Temple's bound by hand for the lowest Pᵉ level of charges −2, −1, +4 with masses 3, 2, 27

Particles 1, 2 and 3 have charges −2, −1, +4 and masses 3, 2, 27, and move in continuous space. With ħ = 1,
H = p₁²/6 + p₂²/4 + p₃²/54 − 8/r₁ − 4/r₂ + 2/r₁₂,
where r₁ and r₂ are measured from particle 3 and p₃ = −p₁ − p₂.
The Pᵉ sector has L = 1 and even parity. It has no s orbitals, so its continuum starts at E∞ = −21.6, the 2p energy of the pair (1, 3), whose reduced mass is 2.7. Enclose its lowest level E₁ with a single exponential, relative to the binding energy B = E∞ − E₁.

Bounds are rounded outwards (lower ones down, upper ones up). Gaps and the final percentages come from the printed numbers.

Removing the recoil. Particle 3's kinetic energy and a share of particle 1's attraction form a hydrogenic problem, with no s wave in this sector, so p₃²/54 − 0.8/r₁ ≥ −27 × 0.8²/8. That leaves an atom with a fixed centre:
H ≥ H′ = p₁²/6 + p₂²/4 − 7.2/r₁ − 4/r₂ + 2/r₁₂ − 2.16

The next level. Removing the positive term 2/r₁₂ lowers the first levels to −25.6 (2p2p), −23.37777… (2p3p), −22.6 (2p4p) and −22.24 (2p5p). On 2p2p, 2p3p and 2p4p, r₁₂ has the matrix D ≈ [0.67292, −0.21026, −0.086484; −0.21026, 1.5844, −0.46380; −0.086484, −0.46380, 2.8874], and by Cauchy–Schwarz 1/r₁₂ is at least the operator that is D⁻¹ on them and 0 elsewhere (Bazley's projection). Adding 2D⁻¹ to their energies gives [−22.46054, 0.46607, 0.16890; 0.46607, −21.98399, 0.23784; 0.16890, 0.23784, −21.86407], with eigenvalues −22.7462, −22.0836 and −21.4788. 2p5p and the higher states stay put, so, rounding down, E₂ ≥ −22.24. With no level in between, (H − E₁)(H + 22.24) ≥ 0, which is Temple's E₁ ≥ ⟨H⟩ − σ²/(−22.24 − ⟨H⟩) for a state with ⟨H⟩ < −22.24 and variance σ².

An uncorrelated function. Take φ = A exp(−10.8r₁ − 1.6r₂), with wⱼ = xⱼ + iyⱼ, A = w₁z₂ − z₁w₂ and θᵢ the angle at particle i:
Hφ/φ ≈ −22.28741 − 308/(135r₂) + 2/r₁₂ − 0.64 cos θ₃.
Here ⟨1/r₂⟩ = 0.8, ⟨1/r₁₂⟩ ≈ 0.783880 and ⟨cos θ₃⟩ = 0, so ⟨H⟩ ≈ −22.28741 − 1.82519 + 1.56776 = −22.54484, which rounds up to −22.5448. Also ⟨1/r₁₂²⟩ ≈ 0.807189, ⟨1/r₂²⟩ = 64/75, ⟨1/(r₂r₁₂)⟩ ≈ 0.815575, ⟨cos² θ₃⟩ = 0.2 and ⟨cos θ₃/r₁₂⟩ ≈ 0.0349020. The covariances of 1/r₂, 1/r₁₂ and cos θ₃ are
[0.21333, 0.18847, 0; 0.18847, 0.19272, 0.034902; 0, 0.034902, 0.20000].
Weighted by the coefficients in Hφ/φ, the diagonal gives 1.1104 + 0.7709 + 0.0819 and the cross terms −1.8093, so σ² ≈ 0.1539. Subtracting 0.1539/0.3048 gives −23.050 ≤ E₁ ≤ −22.5448.

A correlated function. Take φ = A exp(−10.8r₁ − 1.4r₂ − 0.05r₁₂):
Hφ/φ ≈ −22.1273 − 337/(135r₂) + 25/(12r₁₂) − 0.18 cos θ₁ − 0.035 cos θ₂ − 0.56 cos θ₃.
Here ⟨1/r₂⟩ ≈ 0.7246, ⟨1/r₁₂⟩ ≈ 0.7133, ⟨cos θ₁⟩ ≈ 0.1275, ⟨cos θ₂⟩ ≈ 0.9832 and ⟨cos θ₃⟩ ≈ 0.004552, so ⟨H⟩ ≈ −22.1273 − 1.8088 + 1.4860 − 0.0230 − 0.0344 − 0.0025 = −22.51. The covariances of 1/r₂, 1/r₁₂, cos θ₁, cos θ₂ and cos θ₃ are
[0.1747, 0.1577, 0.02920, −0.009498, −4.397e-5; 0.1577, 0.1613, −0.001156, −0.008918, 0.02920; 0.02920, −0.001156, 0.1976, −0.001652, −0.1931; −0.009498, −0.008918, −0.001652, 0.001340, −0.001759; −4.397e-5, 0.02920, −0.1931, −0.001759, 0.2001].
Weighted by the coefficients in Hφ/φ, the diagonal gives 1.089 + 0.700 + 0.006 + 0.000002 + 0.063 and the cross terms −1.721, so σ² ≈ 0.137. Subtracting 0.137/0.27 gives −23.018 ≤ E₁ ≤ −22.510.

For scale, a separate calculation with 91 Hylleraas terms gives −22.5958 ≤ E₁ ≤ −22.5943, whose upper end gives B ≈ 0.994. These are several choices of exp(−αr₁ − βr₂ + γr₁₂), some tuned on a coarse grid:
choice | α, β, γ | E₁ ≤ | σ² | E₁ ≥ | gap/B
hydrogenic | 10.8, 3.7241…, 0 | −21.926 | 2.81 | none, as ⟨H⟩ > −22.24 | –
tuned for ⟨H⟩ at γ = 0 | 10.8, 2, 0 | −22.586 | 0.187 | −23.127 | 0.54
tuned for Temple at γ = 0 | 10.8, 1.6, 0 | −22.5448 | 0.1539 | −23.050 | 0.51
tuned for ⟨H⟩ | 10.8, 2, −0.05 | −22.586 | 0.1947 | −23.149 | 0.57
tuned for Temple | 10.8, 1.4, −0.05 | −22.510 | 0.137 | −23.018 | 0.51
exact cusps | 10.8, 3.7241…, 1.2 | −22.218 | 5.89 | none, as ⟨H⟩ > −22.24 | –

One more term, ψ = (1 + t f) A exp(−10.8r₁ − 1.4r₂ − 0.05r₁₂), with t chosen for the lower bound:
f | t | E₁ ≤ | σ² | E₁ ≥ | gap/B
r₁₂² | −0.0091 | −22.518 | 0.1347 | −23.003 | 0.49
r₁r₂ cos θ₃ | 0.022 | −22.510 | 0.1313 | −22.997 | 0.49
The table leaves out f = r₁₂, (r₁ − r₂)², r₁r₂, r₁, r₂, r₂² and (r₁₂ − r₂), each of which removes under 3% of the lower bound's error. For f = r₁r₂ cos θ₃, in Lehmann's form, E₁ ≥ −22.24 + ‖(H + 22.24)ψ‖²/⟨ψ|H + 22.24|ψ⟩ ≈ −22.24 − (0.2101 − 0.5153t + 11.75t²)/(0.2700 + 0.02591t − 0.6721t²), which at t = 0.022 is at least −22.997.

Measured from −22.5943, that function's upper bound is 8.5% of B higher and its lower bound 41% lower, against 300% without repulsion. Bazley's small matrix itself gives E₁ ≥ −22.747, which is 15% lower, and so beats every Temple bound from these one- and two-term functions.